Free energy of the Ising ferromagnet on the stacked checkerboard lattice

The infinite stacked checkerboard lattice has sites A and B in each cell (x,y,z). The bonds are A–A(1,0,0), A–A(0,0,1), A–B, A–B(1,0,0), A–B(0,−1,0), A–B(1,−1,0), B–B(0,1,0), B–B(0,0,1) and their translates, where a bare letter means cell 0. Each site has a spin + or −, and δᵢⱼ is 1 for equal spins and 0 otherwise. The Boltzmann weight has a factor (6/5)^δᵢⱼ for each bond. Up to a shift of the energy's zero, that is H = −ΣJσᵢσⱼ with βJ = 0.091. Z sums these weights on a box of N sites with free boundaries. Bound p = lim (ln Z)/N, which is −βf per site.

Bounds are rounded outwards (lower ones down, upper ones up). Gaps and percentages come from the printed numbers.

The best product state found is uniform. By Gibbs–Bogoliubov, p is at least any state's entropy plus its mean log weight, here ln 2 + 2 ln(6/5), so p ≥ 1.0577.

Order the sites by z, then y, then x, then letter, and write the weight as a product of one factor W per site, which depends on that site and on a few earlier ones, its shield. Summing over the last site turns its W into a number R(shield), and so on backwards, so each site multiplies Z by between min R and max R. Moving a positive factor from some sites in one W to their translates in another leaves p unchanged, and can make R more even. Each site is numbered 0, and its shield 1, 2, … is the first k of its list.
A: A(−1,0,0), B(1,−1,0), B(0,−1,0), A(0,0,−1), B(2,−1,0), B(1,0,−1), A(1,0,−1), B(0,0,−1), A(0,1,−1), B(−1,0,0), A(1,1,−1), B(3,−1,0), B(1,1,−1), B(0,1,−1)
B: A, A(−1,0,0), B(0,−1,0), B(0,0,−1), B(−1,0,0), B(0,1,−1), A(0,1,−1), A(−1,1,−1), B(1,−1,0), B(−2,0,0), A(0,2,−1), B(1,1,−1), A(−1,2,−1), B(0,2,−1)
Shield states are listed up to reversing all spins.

With nothing moved, only the sites that interact with site 0 matter.
A: W = (6/5)^(δ₀₁ + δ₀₂ + δ₀₃ + δ₀₄), so R(++++) = 1296/625 + 1 = 1921/625, R(++−−) = R(+−+−) = R(+−−+) = 2×36/25 = 72/25, and otherwise R = 366/125.
B: W = (6/5)^(δ₀₁ + δ₀₂ + δ₀₃ + δ₀₄), so R(++++) = 1296/625 + 1 = 1921/625, R(++−−) = R(+−+−) = R(+−−+) = 2×36/25 = 72/25, and otherwise R = 366/125.
Hence 72/25 × 72/25 ≤ e^(2p) ≤ 1921/625 × 1921/625, and 1.057 ≤ p ≤ 1.123.

At k = 5, move factors from 1,3 of A to 0,2 of A; 2,3 of A to 0,5 of B; 1,2 of B to 0,1 of A and 2,3 of B to 0,2 of A.
A: W = (6/5)^(δ₀₁ + δ₀₂ + δ₀₃ + δ₀₄) · (35/34)^(δ₀₂ − δ₁₃ − δ₂₃) · (48/47)^(δ₀₁ + δ₀₂), so R(+++++) = R(++++−) = 3.045, R(+++−+) = R(+++−−) = 1.751 + 1.132 = 2.883, R(++−++) = R(++−+−) = 1.855 + 1.200 = 3.055, R(++−−+) = R(++−−−) = 2.986, R(+−+++) = R(+−++−) = 2.940, R(+−−−+) = R(+−−−−) = 2.955, and otherwise R = 2.899.
B: W = (6/5)^(δ₀₁ + δ₀₂ + δ₀₃ + δ₀₄) · (35/34)^δ₀₅ · (47/48)^(δ₁₂ + δ₂₃), so R(+++++) = 2.0466 + 0.9588 ≈ 3.005, R(++++−) = 2.975, R(+++−+) = 2.856, R(+++−−) = 1.657 + 1.184 = 2.841, R(++−++) = R(+−−−−) = 2.917, R(++−+−) = R(+−−−+) = 2.902, R(+−+++) = 2.979, R(+−++−) = 2.963, R(+−+−+) = R(+−+−−) = 2.922, and otherwise R = 2.861.
Hence, rounding outwards, 2.883 × 2.841 ≤ e^(2p) ≤ 3.056 × 3.006, and 1.051 ≤ p ≤ 1.109.

At k = 7, move factors from 1,3 of A to 0,2 of A; 2,3 of A to 0,5 of B; 3,4 of A to 0,7 of B; 1,2 of B to 0,1 of A; 1,3 of B to 0,3 of A and 3,4 of B to 0,6 of B.
A: W = (6/5)^(δ₀₁ + δ₀₂ + δ₀₃ + δ₀₄) · (45/44)^(δ₀₂ − δ₁₃ − δ₂₃) · (47/48)^δ₃₄ · (44/43)^δ₀₁ · (30/29)^δ₀₃. The 64 sums run from R(+−−−+++) = 1.176 + 1.750 = 2.926 to R(++−++++) = 1.8084 + 1.2414 ≈ 3.050.
B: W = (6/5)^(δ₀₁ + δ₀₂ + δ₀₃ + δ₀₄) · (45/44)^δ₀₅ · (48/47)^δ₀₇ · (43/44)^(−δ₀₆ + δ₁₂ + δ₃₄) · (29/30)^δ₁₃. The 64 sums run from R(++−−+−+) = 1.4365 + 1.4073 ≈ 2.844 to R(+−−++++) = 1.539 + 1.440 = 2.979.
Hence, rounding outwards, 2.925 × 2.843 ≤ e^(2p) ≤ 3.050 × 2.980, and 1.059 ≤ p ≤ 1.104.

Next, arbitrary moved factors are optimized for each side separately, the lower one by a local search. The upper bound is then the Markov entropy decomposition, which replaces the entropy per site by that of a site given its shield. Gaps are relative to Δ = p − 1.0578, the gain over uniformly random states, which is 0.0188 at the midpoint of the best bounds.
k | shield states | p ≥ | p ≤ | gap/Δ | time
4 | 16 | 1.059 | 1.102 | 229% | 0.07 s
5 | 32 | 1.062 | 1.094 | 170% | 0.06 s
6 | 64 | 1.064 | 1.091 | 144% | 0.1 s
7 | 128 | 1.065 | 1.089 | 128% | 0.2 s
8 | 256 | 1.0731 | 1.0810 | 42% | 0.2 s
10 | 1,024 | 1.0732 | 1.0805 | 39% | 0.4 s
12 | 4,096 | 1.0735 | 1.0797 | 33% | 2 s
14 | 16,384 | 1.0741 | 1.0791 | 27% | 10 s

Adding B(0,0,−1) for A and A(−1,1,−1) for B at k = 8 divides the gap by 3.0, while adding B(1,0,−1) for A and B(0,1,−1) for B at k = 6 removes 16% of it. The Bethe approximation, 1.0744, is not excluded by the bounds. At k = 8, the upper bound is 1.123 with nothing moved, no better with one-site factors, 1.0812 with pairs, no better with triples and 1.0810 with four-site factors, as with all factors.

The local distribution that attains the k = 14 upper bound has, uncertified, ⟨δᵢⱼ⟩ = 0.568, against 0.500 in the product state. With the weight (6/5)^(δᵢⱼ) changed to w^(δᵢⱼ), w = 12/11 gives p ≤ 0.8714 and w = 33/25 gives p ≤ 1.3091. As p is convex in ln w, with slope 4⟨δᵢⱼ⟩, chords to p ≥ 1.0741 prove 0.531 ≤ ⟨δᵢⱼ⟩ ≤ 0.617, averaged over bonds. For the entropy s = p − 4⟨δᵢⱼ⟩ ln(6/5) that means 0.624 ≤ s ≤ 0.692, out of ln 2 = 0.693.